The anatomy of a DQG certificate for the H₆²⁺ prism at 1.3 Å, (4e, 6o)

The 6 protons form a triangular prism, whose edges all have the length 1.3 Å. H is the Coulomb Hamiltonian of 4 electrons in all 6 orbitals of STO-6G, taken as natural orbitals of the lowest ¹A₁. This finite model is defined by its integrals in double precision, and its lower bounds say nothing about the continuum.

Orbitals (C2v labels; main atomic weights):
1 (a₁), 2 (b₂): σ
3 (a₁): mixed; H3/H6 1s 67%, H1/H2/H4/H5 1s 33%
4 (b₁): mixed; H1/H2/H4/H5 1s 100%
5 (a₂): σ*
6 (b₂): σ*; H3/H6 1s 67%, H1/H2/H4/H5 1s 33%

The determinant Φ with occupations |220000⟩ lies at −1.8720 hartree. E is H's lowest singlet eigenvalue, in millihartree (mEh) from there, and −E will be called the correlation energy. Which spin and symmetry blocks of the D, Q and G conditions carry the lower bound, and which squares hold its slack?

Energy bounds are rounded outwards (lower ones down, upper ones up). The gaps and percentages that follow come from the printed numbers, except the channels' shares in Φ and Ψ, which are rounded to add up to 100%.

⟨H⟩ is linear in the one- and two-electron density matrices (the moments), so its minimum under conditions that every state obeys is a lower bound, here certified in interval arithmetic. The minimizing moments are called the optimum. With annihilators a, occupations n = a†a and their total N, ⟨B†B⟩ ≥ 0 for any linear combination B of monomials aa (D), a†a† (Q) or a†a (G). For aaa (T1) or a†aa (T2), the three-electron terms cancel in ⟨B†B + BB†⟩ ≥ 0. T2′ is ⟨B†B + CC†⟩ ≥ 0, where C is of type a†aa and B adds single annihilators to it. The moments are spin-invariant, and obey the sum rules ⟨X(N − 4)⟩ = ⟨XS_z⟩ = 0 for X = 1 or a†a. So the 4 electrons form 3 singlet and 3 triplet pairs, and the 8 holes 10 and 18. The singlet operators are P(p,q) = (a_p↑a_q↓ + a_q↑a_p↓)/√2, P(p,p) = a_p↑a_p↓ and C(p,q) = (a†_p↑a_q↑ + a†_p↓a_q↓)/√2, and the triplets are represented by R(p,q) = a_p↑a_q↑ and M(p,q) = a†_p↑a_q↓. Each condition thus splits into a singlet and a triplet channel, which are matrices with a row for each operator.

Full CI (33 ¹A₁ functions) gives a state Ψ with the leading weights |220000⟩ 0.883, |202000⟩ 0.025, |200200⟩ 0.025, |110110⟩ 0.021, |111001⟩ 0.021, |022000⟩ 0.0053 and occupations 1.925, 1.834, 0.087, 0.087, 0.034, 0.034. Ψ proves E ≤ −105.043 and is numerically exact, so a lower bound's gap to that is its own slack. DQG gives E ≥ −110.75 in 0.04 s, a gap of 5.707 mEh, or 5.4% of the correlation energy.

The multipliers found write H − L = Σ w B†B, with L the bound and w ≥ 0 in mEh, up to the sum rules and the spin average. So in Φ the squares add up to −L = 110.75 mEh. These are the largest, with the leading terms of each normalized B (all such details are uncertified).
block | terms of B that annihilate Φ | its other terms | w | ⟨B†B⟩ in Φ | product
D singlet A₁ | 0.55 P(5,5) + 0.55 P(6,6) + 0.42 P(3,3) + … | 0.21 P(2,2) + 0.12 P(1,1) | 441 | 0.059 | 26.0
D singlet B₂ | 0.69 P(3,6) − 0.69 P(4,5) | 0.22 P(1,2) | 443 | 0.049 | 21.7
G singlet A₁ | 0.72 C(1,3) + 0.66 C(2,6) + … | 0.15 C(3,1) + 0.13 C(6,2) | 490 | 0.038 | 18.6
G singlet B₁ | 0.72 C(1,4) − 0.66 C(2,5) + … | 0.15 C(4,1) − 0.13 C(5,2) | 490 | 0.038 | 18.6
That is 77% of the sum.

In Ψ they add up to the gap, and the bound would be exact if every B annihilated Ψ. These are the largest there.
block | terms of B that annihilate Φ | its other terms | w | ⟨B†B⟩ in Ψ | product
G singlet B₂ | 0.62 C(1,2) + 0.47 C(3,6) − 0.47 C(4,5) + … | none above 0.01 | 496 | 0.0015 | 0.744
G singlet A₁ | 0.72 C(1,3) + 0.66 C(2,6) + … | 0.15 C(3,1) + 0.13 C(6,2) | 490 | 0.0014 | 0.686
G singlet B₁ | 0.72 C(1,4) − 0.66 C(2,5) + … | 0.15 C(4,1) − 0.13 C(5,2) | 490 | 0.0014 | 0.686
D triplet A₁ | 0.97 R(2,6) + 0.24 R(1,3) | none above 0.01 | 455 | 0.00070 | 0.319
That is 43% of the sum.

Each channel's share of those two sums, over all its squares before rounding, and the bound without it:
channel | rows | in Φ | in Ψ | E ≥ without it | factor on the gap
D singlet | 21 | 44% | 22% | −163.9 | ×10.3
D triplet | 15 | 1% | 18% | −114.36 | ×1.63
Q singlet | 21 | 3% | 4% | −111.18 | ×1.08
Q triplet | 15 | < 1% | < 1% | −110.75 | ×1.00
G singlet | 36 | 39% | 44% | −174.5 | ×12.2
G triplet | 36 | 13% | 12% | −113.38 | ×1.46

Without the G singlet, the optimum violates G, for example on orbitals 1, 2 [σ], 3 [mixed] and 6 [σ*]. Take B₁ = a†₃↓a₁↓, B₂ = a†₆↓a₂↓ and B₃ = a†₁↑a₃↑.
rounded mean of | Ψ | optimum
B₁†B₁ = n₁↓(1−n₃↓) = n₁↓ − n₁↓n₃↓ | 0.934 | 0.929
B₂†B₂ = n₂↓(1−n₆↓) = n₂↓ − n₂↓n₆↓ | 0.913 | 0.926
B₃†B₃ = (1−n₁↑)n₃↑ = n₃↑ − n₁↑n₃↑ | 0.015 | 0.033
B₁†B₂ = a†₁↓a₃↓a†₆↓a₂↓ = −a†₁↓a†₆↓a₃↓a₂↓ | 0.011 | 0.001
B₁†B₃ = a†₁↓a₃↓a†₁↑a₃↑ = a†₁↑a†₁↓a₃↓a₃↑ | −0.076 | −0.174
B₂†B₃ = a†₂↓a₆↓a†₁↑a₃↑ = a†₁↑a†₂↓a₆↓a₃↑ | −0.081 | −0.175
For B = B₁ + B₂ + 4B₃, the last column gives ⟨B†B⟩ = 0.929 + 0.926 + 16×0.033 + 2×0.001 − 8×0.174 − 8×0.175 = −0.407, against 0.853 in Ψ.

Without the D singlet, the optimum violates D, for example on orbitals 2 [σ] and 3, 4 [mixed]. Take B₁ = a₂↓a₂↑, B₂ = a₃↓a₃↑ and B₃ = a₄↓a₄↑.
rounded mean of | Ψ | optimum
B₁†B₁ = n₂↑n₂↓ | 0.895 | 0.707
B₂†B₂ = n₃↑n₃↓ | 0.032 | 0.044
B₃†B₃ = n₄↑n₄↓ | 0.032 | 0.044
B₁†B₂ = a†₂↑a†₂↓a₃↓a₃↑ | −0.152 | −0.237
B₁†B₃ = a†₂↑a†₂↓a₄↓a₄↑ | −0.152 | −0.237
B₂†B₃ = a†₃↑a†₃↓a₄↓a₄↑ | 0.031 | −0.070
For B = B₁ + B₂ + B₃, the last column gives ⟨B†B⟩ = 0.707 + 0.044 + 0.044 − 2×0.237 − 2×0.237 − 2×0.070 = −0.293, against 0.413 in Ψ.

Without the D triplet, the optimum violates D, for example on orbitals 3, 4 [mixed] and 5, 6 [σ*]. Take B₁ = a₅↑a₄↑ and B₂ = a₆↑a₃↑.
rounded mean of | Ψ | optimum
B₁†B₁ = n₄↑n₅↑ | 0.001 | −0.001
B₂†B₂ = n₃↑n₆↑ | 0.001 | −0.001
B₁†B₂ = a†₄↑a†₅↑a₆↑a₃↑ | −0.001 | 0.004
The last column's −0.001 for B₁ is already impossible, and the cross term makes it worse. For B = B₁ − B₂, ⟨B†B⟩ = −0.001 − 0.001 − 2×0.004 = −0.010, against 0.004 in Ψ.

Without the G triplet, the optimum violates G, for example on orbitals 1 [σ], 3 [mixed] and 6 [σ*]. Take B₁ = a†₁↑a₃↓, B₂ = a†₃↑a₃↓ and B₃ = a†₆↑a₆↓.
rounded mean of | Ψ | optimum
B₁†B₁ = (1−n₁↑)n₃↓ = n₃↓ − n₁↑n₃↓ | 0.0106 | 0.0172
B₂†B₂ = (1−n₃↑)n₃↓ = n₃↓ − n₃↑n₃↓ | 0.0111 | 0.0142
B₃†B₃ = (1−n₆↑)n₆↓ = n₆↓ − n₆↑n₆↓ | 0.0111 | 0.0125
B₁†B₂ = −n₃↓a†₃↑a₁↑ | 0.0009 | 0.0126
B₁†B₃ = a†₃↓a₁↑a†₆↑a₆↓ = a†₃↓a†₆↑a₆↓a₁↑ | −0.0004 | 0.0007
B₂†B₃ = a†₃↓a₃↑a†₆↑a₆↓ = a†₃↓a†₆↑a₆↓a₃↑ | −0.0095 | −0.0124
For B = B₁ − B₂ − B₃, the last column gives ⟨B†B⟩ = 0.0172 + 0.0142 + 0.0125 − 2×0.0126 − 2×0.0007 − 2×0.0124 = −0.0075, against 0.0128 in Ψ.

Dropping a single symmetry block of G gives these lower bounds, and factors on the gap.
symmetry | rows | singlet | triplet
A₁ | 10 | −145.7 (×7.12) | −112.03 (×1.22)
A₂ | 8 | −113.03 (×1.40) | −111.14 (×1.07)
B₁ | 8 | −145.6 (×7.11) | −111.90 (×1.20)
B₂ | 10 | −115.87 (×1.90) | −111.42 (×1.12)

Adding three-index channels to DQG, one at a time:
added | rows | E ≥ | gap closed | seconds
T1 doublet | 70 | −109.22 | 27% | 0.09
T1 quartet | 20 | −110.75 | 0% | 0.07
T2′ doublet | 222 | −105.333 | 95% | 0.2
T2′ quartet | 90 | −108.45 | 40% | 0.07
all four | 402 | −105.324 | 95% | 0.2